Which of P, Q, G, T1 and T2 are needed: 5 electrons in 6 orbitals of TiH₂F₂⁻

TiH₂F₂⁻, tetrahedral at the metal. Its heavy atoms lie in the xz plane. Bond lengths in Å: Ti–H2, Ti–H3 1.73. We keep 5 electrons in 6 delocalized ROHF/def2-SVP orbitals of the doublet, named by their main parts, and freeze the other 38. Filled in the mean field: 1 = σ(Ti–H2) + σ(Ti–H3), 2 = σ(Ti–H2) − σ(Ti–H3). Half filled: 3 = dz²(Ti). Empty: 4 = sd(Ti), 5 = dyz(Ti), 6 = σ*(H2–Ti–H3).

H = Σ h_pq E_pq + ½ Σ (pq|rs)(E_pq E_rs − δ_qr E_ps), where E_pq = a_p†a_q + b_p†b_q, and a and b annihilate up and down electrons. Our bounds are for this finite model, defined by these rounded integrals, with h_pq = h_qp, (pq|rs) = (qp|rs) = (rs|pq) and all others zero. Repulsion integrals under 5 were replaced by their mean field. All energies are in millihartree.
h11 = −1517, h22 = −1507, h33 = −1572, h44 = −1346, h55 = −1438, h66 = −870, h13 = 14, h14 = 102, h16 = −62, h25 = 131, h34 = −19, h46 = −192
(11|11) = 363, (11|22) = 371, (11|33) = 327, (11|44) = 300, (11|55) = 328, (11|66) = 282, (22|22) = 381, (22|33) = 336, (22|44) = 305, (22|55) = 341, (22|66) = 287, (33|33) = 699, (33|44) = 564, (33|55) = 612, (33|66) = 322, (44|44) = 558, (44|55) = 526, (44|66) = 305, (55|55) = 596, (55|66) = 320, (66|66) = 270
(12|12) = 164, (13|13) = 10, (14|14) = 15, (15|15) = 22, (16|16) = 41, (25|25) = 46, (26|26) = 43, (34|34) = 25, (35|35) = 15, (36|36) = 7, (45|45) = 21, (46|46) = 26, (56|56) = 20
(11|14) = −9, (11|16) = 50, (11|25) = 9, (11|34) = 6, (11|46) = 30, (22|14) = −10, (22|16) = 55, (22|25) = 9, (22|34) = 6, (22|46) = 32, (33|13) = −14, (33|14) = −67, (33|16) = −29, (33|25) = −111, (33|34) = −6, (33|46) = 88, (44|13) = −15, (44|14) = −62, (44|16) = −30, (44|25) = −88, (44|34) = −6, (44|46) = 79, (55|13) = −17, (55|14) = −60, (55|16) = −16, (55|25) = −99, (55|46) = 81, (66|13) = −5, (66|14) = −16, (66|16) = 17, (66|25) = −10, (66|46) = 27
(12|15) = 47, (12|24) = 10, (12|26) = 72, (12|45) = 12, (12|56) = 35, (13|14) = 6, (13|34) = −7, (13|36) = −6, (14|16) = 10, (14|25) = 20, (14|46) = −17, (15|24) = 6, (15|26) = 26, (15|56) = 7, (16|25) = 31, (24|26) = 6, (24|45) = −6, (25|46) = −18, (26|56) = 21, (34|36) = 8, (45|56) = 10

We want the energy E of the lowest doublet to within 0.5. In which order should the standard conditions be added, and which make others redundant? The variational 2-RDM (two-electron reduced density matrix) lower bound, or bootstrap, is a semidefinite program. Its unknowns are the one- and two-body moments (expectation values), and it minimizes ⟨H⟩ under conditions that the true state meets. The moments that it finds, the minimizer, need not be those of any state. They can be taken real, and averaged over spin rotations and the changes of orbitals' signs that leave H unchanged. For an open shell, averaging over rotations makes the program smaller but the bound weaker. They obey the sum rules ⟨N⟩ = 5, ⟨E_pq N⟩ = 5⟨E_pq⟩ and ⟨S²⟩ = ¾. The usual conditions are ⟨O†O⟩ ≥ 0 for every O that removes two electrons (the P condition), adds two (Q) or moves one (G), and each splits into a singlet and a triplet block by the spin of O. We start with G alone. We leave aside doublet T2, which is by far the largest block. At each step we try several further conditions, and keep the cheapest that meets the target, or else the cheapest that gains at least three quarters as much as the best.

For orbital 1, say, α1 = a1†a1, β1 = b1†b1, α1′ = 1 − α1, n1 = E11, m1 = 2 − n1, q1 = n1 − 1, S1 is its spin, and z1, s1 and d1 project on zero, single and double occupation. A configuration lists the number of electrons in each orbital. The upper bound comes from a trial state, here the lowest doublet eigenvector, at −4415.471. Its main configurations, with their weights rounded down, are 221000 98.5%, 111011 0.34%, 201020 0.24%, 111110 0.15%, 201002 0.15%, 211010 0.12%. Numbers are computed in floating point unless they are called proved. Proved bounds are rounded outwards. Unproved energies and gains can be off by 1 in their last digit, as we round them so that they add up. Working uses the printed numbers, an expectation value given without working uses the unrounded moments, and a 0 may be a small number rounded.

Step 1. G alone gives −4428.337, which leaves a gap of 12.866. We show a few of the moments, rounded, in units of 10⁻³. We mostly pick ones that differ a lot from the trial state's, or that a test below depends on.
moment | meaning | trial state | minimizer
d4 | sd(Ti) doubly occupied | 0 | −25
n4 | electrons in sd(Ti) | 4 | 66
q3 | excess electrons in dz²(Ti) | 0 | −92
m1n6 | holes in orbital 1 times electrons in σ*(H2–Ti–H3) | 9 | 28
E43² | a pair from dz²(Ti) to sd(Ti) | 0 | −182
E52² | a pair from orbital 2 to dyz(Ti) | −98 | −197
E53² | a pair from dz²(Ti) to dyz(Ti) | 0 | −214
Against the trial state, the minimizer changes the terms of H that move no electrons by +19.00. Among the others, it saves most on moving a pair from orbital 2 to dyz(Ti) (−4.56), then a pair from dz²(Ti) to sd(Ti) (−4.56), then a pair from orbital 1 to σ*(H2–Ti–H3) (−3.67).

To find the numbered tests, we scan thousands of simple inequalities at the minimizer, and pick a few that it breaks, favouring short ones with a large estimated gain.

(1) This tests the amplitude for moving a pair from dz²(Ti) to dyz(Ti) with the P operators u = a3b3, v = a4b4 and w = a5b5.
⟨u†u⟩ = ⟨α3β3⟩ = ⟨½ + ½ q3 − ½ s3⟩ = 500 + ½(−92) − ½(957) = −24.5, which is already impossible
⟨v†v⟩ = ⟨α4β4⟩ = ⟨d4⟩ = −25, which is already impossible
⟨w†w⟩ = ⟨α5β5⟩ = ⟨d5⟩ = 6
⟨u†v⟩ = ⟨a4†b4†b3a3⟩ = ⟨½ E43²⟩ = ½(−182) = −91
⟨u†w⟩ = ⟨a5†b5†b3a3⟩ = ⟨½ E53²⟩ = ½(−214) = −107
⟨v†w⟩ = ⟨a5†b5†b4a4⟩ = ⟨½ E54²⟩ = ½(−28) = −14
For O = u + v + w, ⟨O†O⟩ = −24.5 + (−25) + 6 + 2(−91) + 2(−107) + 2(−14) = −467.5, which is impossible. The trial state gives 3.2.

(2) X = n4 + n6 − m1, the electrons in orbital 1, sd(Ti) and σ*(H2–Ti–H3) less 2, takes integer values, so X² ≥ X.
⟨X⟩ = ⟨n4 + n6 − m1⟩ = 66 + 25 − 22 = 69
⟨X²⟩ = ⟨m1 + n4 + n6 + 2 z1 + 2 d4 + 2 d6 − 2 m1n4 − 2 m1n6 + 2 n4n6⟩ = 22 + 66 + 25 + 2(11) + 2(−25) + 2(7) − 2(16) − 2(28) + 2(8) = 27
⟨½X(X − 1)⟩ = ½(27) − ½(69) = −21, which is impossible. The trial state gives 2.6.

Erdahl's T1 condition is ⟨O†O + OO†⟩ ≥ 0 for any sum O of products of three annihilators. The three-body terms cancel. T2 is like T1, but for products of a creator followed by two annihilators. Doublet or quartet limits O to that spin.
A condition's cost is its number of Lagrange multipliers: one for an equation or inequality, and r(r + 1)/2 for each spin block with r rows, which makes 2034 for P, Q and G. Its least eigenvalue is that of its matrix at the current minimizer, in the moments' units, with a row for each distinct product of operators. Its gain is the rise in the bound when we add it and solve again.
condition | cost | least eigenvalue | gain
singlet P | 231 | −185 | 8.462
triplet P | 120 | −5.5 | 0.086
singlet Q | 231 | −34 | 2.910
triplet Q | 120 | −0.66 | 0.029
doublet T1 | 2485 | −176 | 10.248
quartet T1 | 210 | −4.3 | 0.808
quartet T2 | 4095 | −43 | 5.043
We keep singlet P, and the gap falls to 4.404.

Step 2. The unit is now 10⁻⁴.
moment | meaning | trial state | minimizer
q3 | excess electrons in dz²(Ti) | −1 | −131
s3 | dz²(Ti) singly occupied | 9998 | 9860
n5n6 | electrons in dyz(Ti) times electrons in σ*(H2–Ti–H3) | 36 | 151
q3n6 | excess electrons in dz²(Ti) times electrons in σ*(H2–Ti–H3) | 0 | −138
E61² | a pair from orbital 1 to σ*(H2–Ti–H3) | −668 | −1219

(3) This tests the amplitude for moving a pair from dyz(Ti) to σ*(H2–Ti–H3) with the T2 operators u = b5†b1a6, v = b6†b1a5 and w = b6†a2b4, writing (u,v) for ⟨u†v + vu†⟩.
(u,u) = ⟨β1β5′α6 + β1′β5α6′⟩ = ⟨½ n6 + ¼ m1n5 − ¼ m1n6 − ¼ n5n6 − ⅓ S1·S5 − ⅓ S1·S6 + ⅓ S5·S6⟩ = ½(177) + ¼(95) − ¼(222) − ¼(151) − ⅓(6) − ⅓(2) + ⅓(−17) ≈ 10.7
(v,v) = ⟨β1α5β6′ + β1′α5′β6⟩ = ⟨½ n5 − ¼ m1n5 + ¼ m1n6 − ¼ n5n6 − ⅓ S1·S5 − ⅓ S1·S6 + ⅓ S5·S6⟩ = ½(274) − ¼(95) + ¼(222) − ¼(151) − ⅓(6) − ⅓(2) + ⅓(−17) ≈ 123
(w,w) = ⟨α2β4β6′ + α2′β4′β6⟩ = ⟨½ n4 − ¼ m2n4 + ¼ m2n6 − ¼ n4n6 − ⅓ S2·S4 + ⅓ S2·S6 − ⅓ S4·S6⟩ = ½(77) − ¼(73) + ¼(220) − ¼(96) − ⅓(4) + ⅓(1) − ⅓(−6) ≈ 52
(u,v) = ⟨−a6†b6†b5a5⟩ = ⟨−½ E65²⟩ = −½(112) = −56
(u,w) = 0
(v,w) = ⟨−a5†b1†b4a2⟩ = ⟨−⅙ E12E54 − ⅓ E52E14⟩ = −⅙(−84) − ⅓(142) ≈ −33
For O = 4u + 2v + w, (O,O) = 16(10.7) + 4(123) + 52 + 16(−56) + 8(0) + 4(−33) ≈ −313, which is impossible. The trial state gives 168.

(4) An odd number of electrons in orbital 1, dz²(Ti), sd(Ti) and σ*(H2–Ti–H3) leaves a net spin. With Y = m1 − q3 − n4 − n6 and T = S1 + S3 + S4 + S6, Y + 2Tz is odd, so its square is at least 1, and averaging over rotations gives 3Y² + 4T² ≥ 3.
⟨Y²⟩ = ⟨1 + m1 + n4 + n6 + 2 z1 − s3 + 2 d4 + 2 d6 − 2 m1q3 − 2 m1n4 − 2 m1n6 + 2 q3n4 + 2 q3n6 + 2 n4n6⟩ = 10000 + 179 + 77 + 177 + 2(28) − 9860 + 2(12) + 2(78) − 2(−89) − 2(122) − 2(222) + 2(−64) + 2(−138) + 2(96) = 87
⟨T²⟩ = ⟨¾ s1 + ¾ s3 + ¾ s4 + ¾ s6 + 2 S1·S3 + 2 S1·S4 + 2 S1·S6 + 2 S3·S4 + 2 S3·S6 + 2 S4·S6⟩ = ¾(122) + ¾(9860) + ¾(52) + ¾(20) + 2(−40) + 2(−28) + 2(2) + 2(−9) + 2(−5) + 2(−6) = 7368.5
⟨3Y² + 4T² − 3⟩ = 3(87) + 4(7368.5) − 30000 = −265, which is impossible. The trial state gives 433.

condition | cost | least eigenvalue | gain
triplet P | 120 | −8.9 | 0.066
singlet Q | 231 | −131 | 1.338
triplet Q | 120 | 4.7 | 0.000
doublet T1 | 2485 | −162 | 2.960
quartet T1 | 210 | −10 | 0.080
quartet T2 | 4095 | −35 | 0.912
We keep doublet T1, and the gap falls to 1.444.

Step 3.
moment | meaning | trial state | minimizer
q3 | excess electrons in dz²(Ti) | −1 | −157
s3 | dz²(Ti) singly occupied | 9998 | 9842
z2 | orbital 2 empty | 43 | 33
S4·S6 | spin correlation of sd(Ti) and σ*(H2–Ti–H3) | −3 | −9
E51E62 | electrons from orbital 1 to dyz(Ti) and from orbital 2 to σ*(H2–Ti–H3) | −484 | −562

(5) This tests the spins and occupations of sd(Ti) and σ*(H2–Ti–H3) with the P operators u = a4b6 and v = b4a6.
⟨u†u⟩ = ⟨α4β6⟩ = ⟨¼ n4n6 − ⅓ S4·S6⟩ = ¼(−1) − ⅓(−9) = 2.75
⟨v†v⟩ = ⟨β4α6⟩ = ⟨¼ n4n6 − ⅓ S4·S6⟩ = ¼(−1) − ⅓(−9) = 2.75
⟨u†v⟩ = ⟨−a4†b6†b4a6⟩ = ⟨⅔ S4·S6⟩ = ⅔(−9) = −6
For O = u + v, ⟨O†O⟩ = 2.75 + 2.75 + 2(−6) = −6.5, which is impossible. The trial state gives 0.2.

(6) This tests the amplitude for moving a pair from orbital 2 to dyz(Ti) with the Q operators u = a2†b2†, v = a5†b5† and w = a6†b6†.
⟨u†u⟩ = ⟨α2′β2′⟩ = ⟨z2⟩ = 33
⟨v†v⟩ = ⟨α5′β5′⟩ = ⟨1 − n5 + d5⟩ = 10000 − 198 + 46 = 9848
⟨w†w⟩ = ⟨α6′β6′⟩ = ⟨1 − n6 + d6⟩ = 10000 − 145 + 38 = 9893
⟨u†v⟩ = ⟨a5†b5†b2a2⟩ = ⟨½ E52²⟩ = ½(−1071) = −535.5
⟨u†w⟩ = ⟨a6†b6†b2a2⟩ = ⟨½ E62²⟩ = ½(−848) = −424
⟨v†w⟩ = ⟨a6†b6†b5a5⟩ = ⟨½ E65²⟩ = ½(49) = 24.5
For O = 20u + v + w, ⟨O†O⟩ = 400(33) + 9848 + 9893 + 40(−535.5) + 40(−424) + 2(24.5) = −5390, which is impossible. The trial state gives 1680.

condition | cost | least eigenvalue | gain
triplet P | 120 | −5.9 | 0.028
singlet Q | 231 | −23 | 0.802
triplet Q | 120 | −4.8 | 0.029
quartet T1 | 210 | −6.5 | 0.072
quartet T2 | 4095 | 2.0 | 0.000
The last addition has raised the gain of triplet Q from 0.000 to 0.029. We keep singlet Q, and the gap falls to 0.642.

Step 4.
moment | meaning | trial state | minimizer
q3 | excess electrons in dz²(Ti) | −1 | −37
s3 | dz²(Ti) singly occupied | 9998 | 9963
m1n6 | holes in orbital 1 times electrons in σ*(H2–Ti–H3) | 90 | 112
S4·S6 | spin correlation of sd(Ti) and σ*(H2–Ti–H3) | −3 | −7
E52² | a pair from orbital 2 to dyz(Ti) | −981 | −1043
Against the trial state, the minimizer changes the terms of H that move no electrons by +1.09. Among the others, it saves most on moving a pair from orbital 2 to dyz(Ti) (−0.28), then an electron from orbital 1 to sd(Ti) (−0.23), then two electrons from orbitals 1 and 2 to sd(Ti) and dyz(Ti) (−0.22).

(7) This tests the amplitude for moving an electron from dz²(Ti) to sd(Ti) with the P operators u = a4a6 and v = a3a6.
⟨u†u⟩ = ⟨α4α6⟩ = ⟨¼ n4n6 + ⅓ S4·S6⟩ = ¼(−1) + ⅓(−7) ≈ −2.6, which is already impossible
⟨v†v⟩ = ⟨α3α6⟩ = ⟨¼ n6 + ¼ q3n6 + ⅓ S3·S6⟩ = ¼(110) + ¼(−15) + ⅓(6) = 25.75
⟨u†v⟩ = ⟨a4†a3α6⟩ = ⟨⅙ E43n6 − ⅙ E63E46⟩ = ⅙(19) − ⅙(−12) ≈ 5.2
For O = 7u − v, ⟨O†O⟩ = 49(−2.6) + 25.75 − 14(5.2) ≈ −174, which is impossible. The trial state gives 22.9.

(8) This tests the amplitude for moving an electron from orbital 1 to sd(Ti) with the T1 operators u = a1a2a6 and v = a2a4a6.
(u,u) = ⟨α1α2α6 + α1′α2′α6′⟩ = ⟨½ n6 + ¼ m1m2 − ¼ m1n6 − ¼ m2n6 + ⅓ S1·S2 + ⅓ S1·S6 + ⅓ S2·S6⟩ = ½(110) + ¼(58) − ¼(112) − ¼(122) + ⅓(−29) + ⅓(−6) + ⅓(−2) ≈ −1.3, which is already impossible
(v,v) = ⟨α2α4α6 + α2′α4′α6′⟩ = ⟨½ m2 − ¼ m2n4 − ¼ m2n6 + ¼ n4n6 + ⅓ S2·S4 + ⅓ S2·S6 + ⅓ S4·S6⟩ = ½(167) − ¼(44) − ¼(122) + ¼(−1) + ⅓(5) + ⅓(−2) + ⅓(−7) ≈ 40
(u,v) = ⟨a4†a1α2′ − a4†a1α6⟩ = ⟨⅙ E41m2 − ⅙ E41n6 + ⅙ E42E21 + ⅙ E61E46⟩ = ⅙(46) − ⅙(11) + ⅙(28) + ⅙(−3) = 10
For O = 4u − v, (O,O) = 16(−1.3) + 40 − 8(10) ≈ −61, which is impossible. The trial state gives 49.

condition | cost | least eigenvalue | gain
triplet P | 120 | −4.1 | 0.020
triplet Q | 120 | −1.0 | 0.001
quartet T1 | 210 | −7.7 | 0.114
quartet T2 | 4095 | −4.6 | 0.113
The last addition has raised the gain of quartet T1 from 0.072 to 0.114. We keep quartet T1, and the gap falls to 0.528.

Step 5.
moment | meaning | trial state | minimizer
q3 | excess electrons in dz²(Ti) | −1 | −26
s3 | dz²(Ti) singly occupied | 9998 | 9973
q3n5 | excess electrons in dz²(Ti) times electrons in dyz(Ti) | 0 | −38
E41 | an electron from orbital 1 to sd(Ti) | −205 | −211
E52² | a pair from orbital 2 to dyz(Ti) | −981 | −1047

condition | cost | least eigenvalue | gain
triplet P | 120 | −0.93 | 0.002
triplet Q | 120 | 2.0 | 0.000
quartet T2 | 4095 | −2.9 | 0.050
The last addition has cut the gain of triplet P from 0.020 to 0.002. We keep quartet T2, and the gap falls to 0.478.

That meets the target. Have later blocks made earlier ones redundant? We try without each, as long as one of P, Q and G stays whole to keep the moments bounded.
without | cost saved | gap
singlet P | 231 | 0.903
doublet T1 | 2485 | 1.150
singlet Q | 231 | 1.372
quartet T1 | 210 | 0.529
quartet T2 | 4095 | 0.528
The target needs each of these.

T2′ extends T2 by letting each of its two squares add its own single annihilators, on any of the same orbitals, to O.
We are left with singlet G, triplet G, singlet P, doublet T1, singlet Q, quartet T1 and quartet T2, which cost 8584 and leave 0.478. For comparison, P, Q and G leave 2.988, and all nine blocks leave 0.478. Adding all of T2′ to those, at a cost of 30201, would leave 0.035.

For the member of the multiplet with Sz = S, which S₊ annihilates, instead of the average over rotations, P, Q and G alone would cost 5772 and leave an energy gap of 1.592.

For the conditions that we kept, the Lagrange multipliers write H as a constant plus terms with nonnegative expectation values (a sum-of-squares certificate, too long to print). Rounding them and the trial state, checking in exact arithmetic and rounding the result outwards proves −4415.950 ≤ E ≤ −4415.471.
Evaluating the certificate in the trial state shows where the remaining gap is, rounded so as to add up: 0.042 in singlet G, 0.024 in triplet G, 0.041 in singlet P, 0.215 in doublet T1, 0.019 in singlet Q, 0.045 in quartet T1 and 0.092 in quartet T2.